Bounds on the energy as the distance changes

Example 1: MgCl at 2.16 Å (doublet), in cc-pVDZ

MgCl, with its nuclei 2.16 Å apart along z. We keep 9 electrons in 26 localized ROHF/cc-pVDZ orbitals of the doublet, and freeze 20 core electrons. They are 4 filled, 1 half filled, 3 empty valence and 18 outer. We vary the distance, and find the orbitals anew at each point.

At each point H is the Hamiltonian in those orbitals, defined by its integrals rounded to doubles, and E₀ is its lowest doublet energy, in this finite basis and not the continuum. Energies are in millihartree, measured from −659.18108 hartree. Hartree–Fock means the solution that our iterations reach, which need not be the lowest. Bounds are proved, rounding errors included, and other numbers are only computed. The bounds are rounded outwards, and the windows between them come from the printed numbers. A solve can stop short of its optimum, usually by under 0.1 millihartree, so two solves of the same program can differ slightly.

A lower bound L comes from a semidefinite program that writes H − L as a sum of squares, plus terms that vanish at this electron number and spin. The P, Q and G conditions supply the squares O†O in which O is a sum of terms a_p a_q (P), of terms a†_p a†_q (Q), or of terms a†_p a_q and a constant (G). The T2′ condition supplies (C + u)†(C + u) + (C + v)(C + v)†, whose three-body parts cancel. Here C is a sum of cubic terms a†_p a_q a_r, and u and v are sums of single annihilators. The T1 condition supplies C†C + CC† with C a sum of terms a_p a_q a_r. We take the state with S_z = S, and call cubic terms doublet or quartet as they change S_z by ½ or 3/2. The quartet part of T2′ has no u or v, so it is plain T2. The dual program minimizes the energy over one- and two-electron density matrices that give the vanishing terms a zero mean and no allowed square a negative one. No real state need have these relaxed density matrices. A square's mean is a quadratic form in its coefficients, so each condition says that this form's matrix has no negative eigenvalue. To write it, we normal-order the terms with respect to Hartree–Fock, and count distinct products of spin-orbital operators as orthonormal.

In the tables of lower bounds, each row adds its own conditions to P, Q and G. T2′ there means its doublet part. Some rows restrict the index triples pqr of C, but not u and v. Occupied means filled or half filled in Hartree–Fock, and outer orbitals are the empty ones beyond the valence shells. Before the bound comes the lowest eigenvalue of the added matrix at the relaxed density matrices of P, Q and G (in the last row, of T1 and the T2 quartet at those of T2′), in thousandths. A negative eigenvalue is a violation, and any above −0.05 is shown as 0. The charge is the net charge of Cl, from intrinsic atomic orbitals (built on a minimal ANO-RCC basis, with the valence p shell on Mg), with each outer orbital counted on its own atom.

Upper bounds come from selected-CI trial states of up to about a million determinants. For each state we try two or more choices of orbitals and starting point, suggested by a rough solve with the whole T2′ doublet, and keep the most promising. The number in brackets after each upper bound is the state's second-order perturbation correction, which estimates how far the bound is from the truth, unless the search has missed a lower state. Where a second-order correction has too many terms to sum, we estimate it from a random sample of them. After the rough solve, each solve starts near the trial state's density matrices or from an earlier solution, so a relaxed value that hardly affects the lower bound can stay too close to the trial state's.

To gauge the correlation, we look at some of the strongest pair excitations, which move both electrons of a filled orbital i to an empty one a. Each couples to Hartree–Fock by K = (ia|ia) and lies Δ above it, so mixing in that one alone changes the energy by Δ/2 − √(Δ²/4 + K²). We also test some standard approximations, for the same H, against the bounds, and round them towards the bounds. The Hartree–Fock and coupled-cluster equations have several solutions, and we give the ones that our iterations reach. Our Hartree–Fock solution need not be the lowest, and the approximations' errors depend on it. A leading U means that the method starts from unrestricted Hartree–Fock. Such a method mixes spins, so it may describe a lower state of another spin. We seek an unrestricted Hartree–Fock solution from ten random starts, go on with the most promising, and give it wherever it converges to more than 0.1 below the restricted one. We discard a search that doesn't converge, even if it has already gone far lower.

At 1.90 Å.
Hartree–Fock gives 35.7, and unrestricted 35.5 with ⟨S²⟩ = 0.75.
Pair excitations: sp(Cl) → outer dz²(Cl) has K = 96 and Δ = 2550, which give −3.6; px(Cl) → outer dxy(Cl) has K = 84 and Δ = 2133, which give −3.3.
Approximations: MP2 −112.2, CCSD −125.4, CCSD(T) −128.2, UMP2 −112.3, UCCSD −125.4, UCCSD(T) −128.2.
The trial state has the natural occupations …, 1.96, 1.96, 1.00, 0.02, 0.02, … and the charge −0.36, and gives E₀ ≤ −128.6 (−0.08).
conditions | T2′ triples | lowest eigenvalue | E₀ ≥ | window | relaxed charge
P, Q and G alone | 0 | – | −169.8 | 41.2 | −0.33
T1 | – | −8.3 | −161.4 | 32.8 | −0.33
T2 quartet | – | −5.8 | −157.1 | 28.5 | −0.33
T2′ with no outer index | 512 | −7.8 | −169.0 | 40.4 | −0.33
T2′ with at most one outer index | 3968 | −13.0 | −140.5 | 11.9 | −0.35
T2′ in full | 17576 | −23.3 | −129.8 | 1.2 | −0.36
T2′, T1 and the T2 quartet | – | 0 | −129.8 | 1.2 | −0.36
Too high: MP2 by at least 16.4, CCSD by at least 3.2, CCSD(T) by at least 0.4, UMP2 by at least 16.3, UCCSD by at least 3.2 and UCCSD(T) by at least 0.4.

At 2.16 Å.
Hartree–Fock gives 0.0, and unrestricted −0.2 with ⟨S²⟩ = 0.75.
Pair excitations: px(Cl) → outer dxy(Cl) has K = 85 and Δ = 2118, which give −3.4; px(Cl) → outer dxz(Cl) has K = 83 and Δ = 2187, which give −3.1.
Approximations: MP2 −147.8, CCSD −161.0, CCSD(T) −163.9, UMP2 −147.9, UCCSD −161.0, UCCSD(T) −163.9.
The trial state has the natural occupations …, 1.96, 1.96, 1.00, 0.02, 0.02, … and the charge −0.41, and gives E₀ ≤ −164.4 (−0.08).
conditions | T2′ triples | lowest eigenvalue | E₀ ≥ | window | relaxed charge
P, Q and G alone | 0 | – | −206.2 | 41.8 | −0.37
T1 | – | −8.4 | −197.8 | 33.4 | −0.37
T2 quartet | – | −6.9 | −193.4 | 29.0 | −0.37
T2′ with no outer index | 512 | −8.4 | −205.3 | 40.9 | −0.37
T2′ with at most one outer index | 3968 | −13.7 | −176.4 | 12.0 | −0.40
T2′ in full | 17576 | −24.2 | −165.7 | 1.3 | −0.40
T2′, T1 and the T2 quartet | – | 0 | −165.7 | 1.3 | −0.40
Too high: MP2 by at least 16.6, CCSD by at least 3.4, CCSD(T) by at least 0.5, UMP2 by at least 16.5, UCCSD by at least 3.4 and UCCSD(T) by at least 0.5.

At 2.55 Å.
Hartree–Fock gives 12.6, and unrestricted 12.3 with ⟨S²⟩ = 0.75.
Pair excitations: py(Cl) → outer dxy(Cl) has K = 86 and Δ = 2107, which give −3.5; py(Cl) → outer dyz(Cl) has K = 85 and Δ = 2126, which give −3.4.
Approximations: MP2 −134.4, CCSD −147.8, CCSD(T) −150.9, UMP2 −134.5, UCCSD −147.8, UCCSD(T) −150.9.
The trial state has the natural occupations …, 1.96, 1.95, 1.00, 0.03, 0.02, … and the charge −0.46, and gives E₀ ≤ −151.5 (−0.07).
conditions | T2′ triples | lowest eigenvalue | E₀ ≥ | window | relaxed charge
P, Q and G alone | 0 | – | −194.4 | 42.9 | −0.41
T1 | – | −8.7 | −186.1 | 34.6 | −0.41
T2 quartet | – | −8.6 | −181.6 | 30.1 | −0.41
T2′ with no outer index | 512 | −9.3 | −193.4 | 41.9 | −0.42
T2′ with at most one outer index | 3968 | −14.9 | −163.8 | 12.3 | −0.45
T2′ in full | 17576 | −25.9 | −152.9 | 1.4 | −0.46
T2′, T1 and the T2 quartet | – | 0 | −152.9 | 1.4 | −0.46
Too high: MP2 by at least 17.1, CCSD by at least 3.7, CCSD(T) by at least 0.6, UMP2 by at least 17.0, UCCSD by at least 3.7 and UCCSD(T) by at least 0.6.

At 3.05 Å.
Hartree–Fock gives 53.7, and unrestricted 53.1 with ⟨S²⟩ = 0.76.
Pair excitations: px(Cl) → outer px(Cl) has K = 80 and Δ = 1768, which give −3.6; px(Cl) → outer dxz(Cl) has K = 86 and Δ = 2099, which give −3.5.
Approximations: MP2 −91.9, CCSD −106.2, CCSD(T) −109.8, UMP2 −92.2, UCCSD −106.3, UCCSD(T) −109.8.
The trial state has the natural occupations …, 1.96, 1.93, 1.00, 0.04, 0.02, … and the charge −0.50, and gives E₀ ≤ −110.6 (−0.07).
conditions | T2′ triples | lowest eigenvalue | E₀ ≥ | window | relaxed charge
P, Q and G alone | 0 | – | −155.9 | 45.3 | −0.41
T1 | – | −11.2 | −147.6 | 37.0 | −0.41
T2 quartet | – | −14.8 | −143.0 | 32.4 | −0.42
T2′ with no outer index | 512 | −12.0 | −154.2 | 43.6 | −0.42
T2′ with at most one outer index | 3968 | −17.7 | −123.9 | 13.3 | −0.46
T2′ in full | 17576 | −28.2 | −112.1 | 1.5 | −0.49
T2′, T1 and the T2 quartet | – | 0 | −112.1 | 1.5 | −0.49
Too high: MP2 by at least 18.7, CCSD by at least 4.4, CCSD(T) by at least 0.8, UMP2 by at least 18.4, UCCSD by at least 4.3 and UCCSD(T) by at least 0.8.

At 3.65 Å.
Hartree–Fock gives 97.5, and unrestricted 93.2 with ⟨S²⟩ = 0.92.
Pair excitations: px(Cl) → outer px(Cl) has K = 81 and Δ = 1733, which give −3.8; σ(Mg–Cl) → outer dz²(Cl) has K = 91 and Δ = 2276, which give −3.6.
Approximations: MP2 −47.0, CCSD −65.9, CCSD(T) −71.5, UMP2 −45.1, UCCSD −68.9, UCCSD(T) −71.6.
The trial state has the natural occupations …, 1.96, 1.88, 0.99, 0.06, 0.03, … and the charge −0.32, and gives E₀ ≤ −72.7 (−0.05).
conditions | T2′ triples | lowest eigenvalue | E₀ ≥ | window | relaxed charge
P, Q and G alone | 0 | – | −125.0 | 52.3 | −0.22
T1 | – | −14.5 | −115.8 | 43.1 | −0.20
T2 quartet | – | −11.8 | −112.1 | 39.4 | −0.22
T2′ with no outer index | 512 | −12.9 | −122.8 | 50.1 | −0.21
T2′ with at most one outer index | 3968 | −22.3 | −90.5 | 17.8 | −0.29
T2′ in full | 17576 | −34.7 | −75.6 | 2.9 | −0.30
T2′, T1 and the T2 quartet | – | −5.9 | −75.1 | 2.4 | −0.30
Too high: MP2 by at least 25.7, CCSD by at least 6.8, CCSD(T) by at least 1.2, UMP2 by at least 27.6, UCCSD by at least 3.8 and UCCSD(T) by at least 1.1.

At 4.40 Å.
Hartree–Fock gives 105.4, and unrestricted 101.2 with ⟨S²⟩ = 0.79.
Pair excitations: s(Mg) → pz(Mg) has K = 56 and Δ = 291, which give −10.4; s(Mg) → py(Mg) has K = 55 and Δ = 287, which give −10.2.
Approximations: MP2 −31.5, CCSD −58.9, CCSD(T) −60.3, UMP2 −30.5, UCCSD −58.9, UCCSD(T) −60.3.
The trial state has the natural occupations …, 1.96, 1.86, 1.00, 0.05, 0.04, … and the charge −0.02, and gives E₀ ≤ −60.6 (−0.01).
conditions | T2′ triples | lowest eigenvalue | E₀ ≥ | window | relaxed charge
P, Q and G alone | 0 | – | −115.2 | 54.6 | −0.07
T1 | – | −11.3 | −106.3 | 45.7 | −0.04
T2 quartet | – | −12.8 | −104.0 | 43.4 | −0.06
T2′ with no outer index | 512 | −12.9 | −113.1 | 52.5 | −0.07
T2′ with at most one outer index | 3968 | −23.8 | −80.3 | 19.7 | −0.10
T2′ in full | 17576 | −35.9 | −66.1 | 5.5 | −0.09
T2′, T1 and the T2 quartet | – | −12.4 | −64.0 | 3.4 | −0.05
Too high: MP2 by at least 29.1, CCSD by at least 1.7, CCSD(T) by at least 0.3, UMP2 by at least 30.1, UCCSD by at least 1.7 and UCCSD(T) by at least 0.3.

At 5.40 Å.
Hartree–Fock gives 105.6, and unrestricted 101.6 with ⟨S²⟩ = 0.76.
Pair excitations: s(Mg) → pz(Mg) has K = 56 and Δ = 279, which give −10.8; s(Mg) → py(Mg) has K = 56 and Δ = 279, which give −10.8.
Approximations: MP2 −30.4, CCSD −58.0, CCSD(T) −59.2, UMP2 −29.8, UCCSD −58.1, UCCSD(T) −59.2.
The trial state has the natural occupations …, 1.97, 1.86, 1.00, 0.05, 0.04, … and the charge 0.00, and gives E₀ ≤ −59.5 (−0.01).
conditions | T2′ triples | lowest eigenvalue | E₀ ≥ | window | relaxed charge
P, Q and G alone | 0 | – | −112.7 | 53.2 | −0.04
T1 | – | −8.6 | −104.2 | 44.7 | −0.02
T2 quartet | – | −10.2 | −102.1 | 42.6 | −0.05
T2′ with no outer index | 512 | −11.7 | −110.8 | 51.3 | −0.04
T2′ with at most one outer index | 3968 | −22.7 | −78.5 | 19.0 | −0.07
T2′ in full | 17576 | −34.8 | −64.6 | 5.1 | −0.07
T2′, T1 and the T2 quartet | – | −11.8 | −62.9 | 3.4 | −0.03
Too high: MP2 by at least 29.1, CCSD by at least 1.5, CCSD(T) by at least 0.3, UMP2 by at least 29.7, UCCSD by at least 1.4 and UCCSD(T) by at least 0.3.

The best bounds put the energy relative to 2.16 Å in these intervals.
point | at least | at most
1.90 Å | 34.6 | 37.1
2.55 Å | 11.5 | 14.2
3.05 Å | 52.3 | 55.1
3.65 Å | 89.3 | 93.0
4.40 Å | 100.4 | 105.1
5.40 Å | 101.5 | 106.2
They prove that 2.16 Å is the lowest of these points.

Example 2: AsF at 1.79 Å (triplet), in def2-SVP

The definitions and methods carry over from above, with every symbol now referring to this example.

AsF, with its nuclei 1.79 Å apart along z. We keep 12 electrons in 31 localized ROHF/def2-SVP orbitals of the triplet, and freeze 30 core electrons. They are 5 filled, 2 half filled, 1 empty valence and 23 outer. We vary the distance, and find the orbitals anew at each point.

At each point H is the Hamiltonian in those orbitals, defined by its integrals rounded to doubles, and E₀ is its lowest triplet energy, in this finite basis and not the continuum. Energies are in millihartree, measured from −2333.26776 hartree.

The charge is the net charge of F, from intrinsic atomic orbitals (built on a minimal ANO-RCC basis), with each outer orbital counted on its own atom.

Our Hartree–Fock solution need not be the lowest, and the approximations' errors depend on it.

At 1.58 Å.
Hartree–Fock gives 16.4, and unrestricted 11.3 with ⟨S²⟩ = 2.02.
Pair excitations: px(F) → outer px(F) has K = 165 and Δ = 3429, which give −7.9; σ(As–F) → σ*(As–F) has K = 107 and Δ = 2533, which give −4.5.
Approximations: MP2 −241.7, CCSD −255.1, CCSD(T) −259.7, UMP2 −240.8, UCCSD −255.1, UCCSD(T) −259.7.
The trial state has the natural occupations …, 1.97, 1.95, 1.00, 1.00, 0.04, 0.02, … and the charge −0.48, and gives E₀ ≤ −259.1 (−1.7).
conditions | T2′ triples | lowest eigenvalue | E₀ ≥ | window | relaxed charge
P, Q and G alone | 0 | – | −323.8 | 64.7 | −0.44
T1 | – | −7.1 | −315.0 | 55.9 | −0.44
T2 quartet | – | −6.0 | −306.0 | 46.9 | −0.44
T2′ with p empty and q and r occupied, or the reverse | 5208 | −8.3 | −304.8 | 45.7 | −0.42
T2′ with no outer index | 512 | −4.8 | −323.2 | 64.1 | −0.44
T2′ with at most one outer index | 4928 | −21.9 | −278.6 | 19.5 | −0.47
T2′ in full | 29791 | −32.8 | −262.2 | 3.1 | −0.47
T2′, T1 and the T2 quartet | – | 0 | −262.2 | 3.1 | −0.47
Too high: MP2 by at least 17.4, CCSD by at least 4.0, UMP2 by at least 18.3 and UCCSD by at least 4.0. Between the bounds or within 0.1 of them: CCSD(T) and UCCSD(T).

At 1.79 Å.
Hartree–Fock gives 0.0, and unrestricted −4.7 with ⟨S²⟩ = 2.02.
Pair excitations: py(F) → outer py(F) has K = 172 and Δ = 3304, which give −8.9; σ(As–F) → σ*(As–F) has K = 117 and Δ = 1875, which give −7.3.
Approximations: MP2 −263.4, CCSD −277.0, CCSD(T) −282.6, UMP2 −262.7, UCCSD −277.1, UCCSD(T) −282.5.
The trial state has the natural occupations …, 1.96, 1.94, 1.00, 1.00, 0.05, 0.02, … and the charge −0.47, and gives E₀ ≤ −282.3 (−1.2).
conditions | T2′ triples | lowest eigenvalue | E₀ ≥ | window | relaxed charge
P, Q and G alone | 0 | – | −348.9 | 66.6 | −0.42
T1 | – | −9.1 | −340.1 | 57.8 | −0.42
T2 quartet | – | −7.5 | −331.2 | 48.9 | −0.43
T2′ with p empty and q and r occupied, or the reverse | 5208 | −8.5 | −330.5 | 48.2 | −0.40
T2′ with no outer index | 512 | −7.7 | −347.9 | 65.6 | −0.42
T2′ with at most one outer index | 4928 | −27.9 | −301.9 | 19.6 | −0.46
T2′ in full | 29791 | −38.8 | −285.6 | 3.3 | −0.47
T2′, T1 and the T2 quartet | – | 0 | −285.6 | 3.3 | −0.47
Too high: MP2 by at least 18.9, CCSD by at least 5.3, UMP2 by at least 19.6 and UCCSD by at least 5.2. Between the bounds or within 0.1 of them: CCSD(T) and UCCSD(T).

At 2.15 Å.
Hartree–Fock gives 47.8, and unrestricted 43.0 with ⟨S²⟩ = 2.06.
Pair excitations: σ(As–F) → σ*(As–F) has K = 123 and Δ = 1145, which give −13.1; px(F) → outer px(F) has K = 178 and Δ = 3167, which give −10.0.
Approximations: MP2 −221.4, CCSD −236.6, CCSD(T) −244.2, UMP2 −219.8, UCCSD −236.9, UCCSD(T) −243.9.
The trial state has the natural occupations …, 1.95, 1.90, 1.00, 1.00, 0.10, 0.02, … and the charge −0.44, and gives E₀ ≤ −244.9 (−0.94).
conditions | T2′ triples | lowest eigenvalue | E₀ ≥ | window | relaxed charge
P, Q and G alone | 0 | – | −315.2 | 70.3 | −0.37
T1 | – | −11.9 | −306.6 | 61.7 | −0.36
T2 quartet | – | −9.0 | −297.7 | 52.8 | −0.38
T2′ with p empty and q and r occupied, or the reverse | 5208 | −8.5 | −298.9 | 54.0 | −0.35
T2′ with no outer index | 512 | −12.4 | −313.8 | 68.9 | −0.37
T2′ with at most one outer index | 4928 | −35.1 | −266.0 | 21.1 | −0.42
T2′ in full | 29791 | −45.8 | −248.6 | 3.7 | −0.43
T2′, T1 and the T2 quartet | – | −0.4 | −248.5 | 3.6 | −0.43
Too high: MP2 by at least 23.5, CCSD by at least 8.3, CCSD(T) by at least 0.7, UMP2 by at least 25.1, UCCSD by at least 8.0 and UCCSD(T) by at least 1.0.

At 2.55 Å.
Hartree–Fock gives 113.8, and unrestricted 64.7 with ⟨S²⟩ = 2.83.
Pair excitations: σ(As–F) → σ*(As–F) has K = 124 and Δ = 762, which give −19.7; px(F) → outer px(F) has K = 181 and Δ = 3090, which give −10.6.
Approximations: MP2 −161.0, CCSD −181.5, CCSD(T) −193.2, UMP2 −144.7, UCCSD −184.2, UCCSD(T) −190.2.
The trial state has the natural occupations …, 1.95, 1.77, 1.00, 1.00, 0.23, 0.02, … and the charge −0.31, and gives E₀ ≤ −194.7 (−0.74).
conditions | T2′ triples | lowest eigenvalue | E₀ ≥ | window | relaxed charge
P, Q and G alone | 0 | – | −271.1 | 76.4 | −0.27
T1 | – | −19.1 | −261.8 | 67.1 | −0.24
T2 quartet | – | −14.9 | −253.5 | 58.8 | −0.27
T2′ with p empty and q and r occupied, or the reverse | 5208 | −8.6 | −258.6 | 63.9 | −0.26
T2′ with no outer index | 512 | −15.8 | −269.4 | 74.7 | −0.27
T2′ with at most one outer index | 4928 | −37.8 | −219.1 | 24.4 | −0.32
T2′ in full | 29791 | −48.2 | −200.4 | 5.7 | −0.32
T2′, T1 and the T2 quartet | – | −2.7 | −199.3 | 4.6 | −0.31
Too high: MP2 by at least 33.7, CCSD by at least 13.2, CCSD(T) by at least 1.5, UMP2 by at least 50.0, UCCSD by at least 10.5 and UCCSD(T) by at least 4.5.

At 3.10 Å.
Hartree–Fock gives 184.8, and unrestricted 66.9 with ⟨S²⟩ = 2.97.
Pair excitations: σ(As–F) → σ*(As–F) has K = 125 and Δ = 564, which give −26.5; px(F) → outer px(F) has K = 182 and Δ = 3053, which give −10.8.
Approximations: MP2 −100.2, CCSD −151.2, CCSD(T) −158.2, UMP2 −130.6, UCCSD −158.2, UCCSD(T) −160.5.
The trial state has the natural occupations …, 1.95, 1.37, 0.99, 0.99, 0.62, 0.01, … and the charge −0.07, and gives E₀ ≤ −162.8 (−0.62).
conditions | T2′ triples | lowest eigenvalue | E₀ ≥ | window | relaxed charge
P, Q and G alone | 0 | – | −245.2 | 82.4 | −0.15
T1 | – | −24.6 | −235.8 | 73.0 | −0.08
T2 quartet | – | −17.0 | −229.1 | 66.3 | −0.16
T2′ with p empty and q and r occupied, or the reverse | 5208 | −7.4 | −236.6 | 73.8 | −0.15
T2′ with no outer index | 512 | −12.3 | −244.0 | 81.2 | −0.15
T2′ with at most one outer index | 4928 | −36.1 | −192.0 | 29.2 | −0.18
T2′ in full | 29791 | −46.2 | −176.1 | 13.3 | −0.16
T2′, T1 and the T2 quartet | – | −14.7 | −170.9 | 8.1 | −0.12
Too high: MP2 by at least 62.6, CCSD by at least 11.6, CCSD(T) by at least 4.6, UMP2 by at least 32.2, UCCSD by at least 4.6 and UCCSD(T) by at least 2.3.

At 3.80 Å.
Hartree–Fock gives 243.6, and unrestricted 67.5 with ⟨S²⟩ = 3.00.
Pair excitations: σ(As–F) → σ*(As–F) has K = 134 and Δ = 481, which give −34.8; py(F) → outer py(F) has K = 183 and Δ = 3041, which give −11.0.
Approximations: MP2 −63.4, CCSD −151.4, CCSD(T) −152.7, UMP2 −127.8, UCCSD −154.1, UCCSD(T) −155.9.
The trial state has the natural occupations …, 1.95, 1.01, 0.99, 0.99, 0.98, 0.01, … and the charge 0.00, and gives E₀ ≤ −155.7 (−0.21).
conditions | T2′ triples | lowest eigenvalue | E₀ ≥ | window | relaxed charge
P, Q and G alone | 0 | – | −237.8 | 82.1 | −0.11
T1 | – | −21.3 | −229.5 | 73.8 | −0.04
T2 quartet | – | −15.8 | −222.8 | 67.1 | −0.12
T2′ with p empty and q and r occupied, or the reverse | 5208 | −6.2 | −230.1 | 74.4 | −0.12
T2′ with no outer index | 512 | −10.0 | −236.6 | 80.9 | −0.11
T2′ with at most one outer index | 4928 | −33.9 | −186.3 | 30.6 | −0.14
T2′ in full | 29791 | −43.6 | −172.5 | 16.8 | −0.13
T2′, T1 and the T2 quartet | – | −10.0 | −166.8 | 11.1 | −0.07
Too high: MP2 by at least 92.3, CCSD by at least 4.3, CCSD(T) by at least 3.0, UMP2 by at least 27.9 and UCCSD by at least 1.6. Between the bounds or within 0.1 of them: UCCSD(T).

At 4.65 Å.
Hartree–Fock gives 281.3, and unrestricted 67.7 with ⟨S²⟩ = 3.00.
Pair excitations: σ(As–F) → σ*(As–F) has K = 149 and Δ = 439, which give −45.8; px(F) → outer px(F) has K = 183 and Δ = 3039, which give −11.0.
Approximations: MP2 −64.7, CCSD −102.1, CCSD(T) −446.7, UMP2 −127.3, UCCSD −153.5, UCCSD(T) −155.4.
The trial state has the natural occupations …, 1.95, 1.00, 0.99, 0.99, 0.99, 0.01, … and the charge 0.00, and gives E₀ ≤ −155.7 (−0.08).
conditions | T2′ triples | lowest eigenvalue | E₀ ≥ | window | relaxed charge
P, Q and G alone | 0 | – | −235.8 | 80.1 | −0.11
T1 | – | −17.9 | −227.9 | 72.2 | −0.04
T2 quartet | – | −12.3 | −220.9 | 65.2 | −0.11
T2′ with p empty and q and r occupied, or the reverse | 5208 | −5.7 | −228.3 | 72.6 | −0.11
T2′ with no outer index | 512 | −10.7 | −234.5 | 78.8 | −0.11
T2′ with at most one outer index | 4928 | −34.2 | −184.7 | 29.0 | −0.13
T2′ in full | 29791 | −44.1 | −171.1 | 15.4 | −0.12
T2′, T1 and the T2 quartet | – | −8.2 | −165.9 | 10.2 | −0.07
Too low: CCSD(T) by at least 280.8. Too high: MP2 by at least 91.0, CCSD by at least 53.6, UMP2 by at least 28.4, UCCSD by at least 2.2 and UCCSD(T) by at least 0.3.

The best bounds put the energy relative to 1.79 Å in these intervals.
point | at least | at most
1.58 Å | 20.1 | 26.5
2.15 Å | 33.8 | 40.7
2.55 Å | 83.0 | 90.9
3.10 Å | 111.4 | 122.8
3.80 Å | 115.5 | 129.9
4.65 Å | 116.4 | 129.9
They prove that 1.79 Å is the lowest of these points.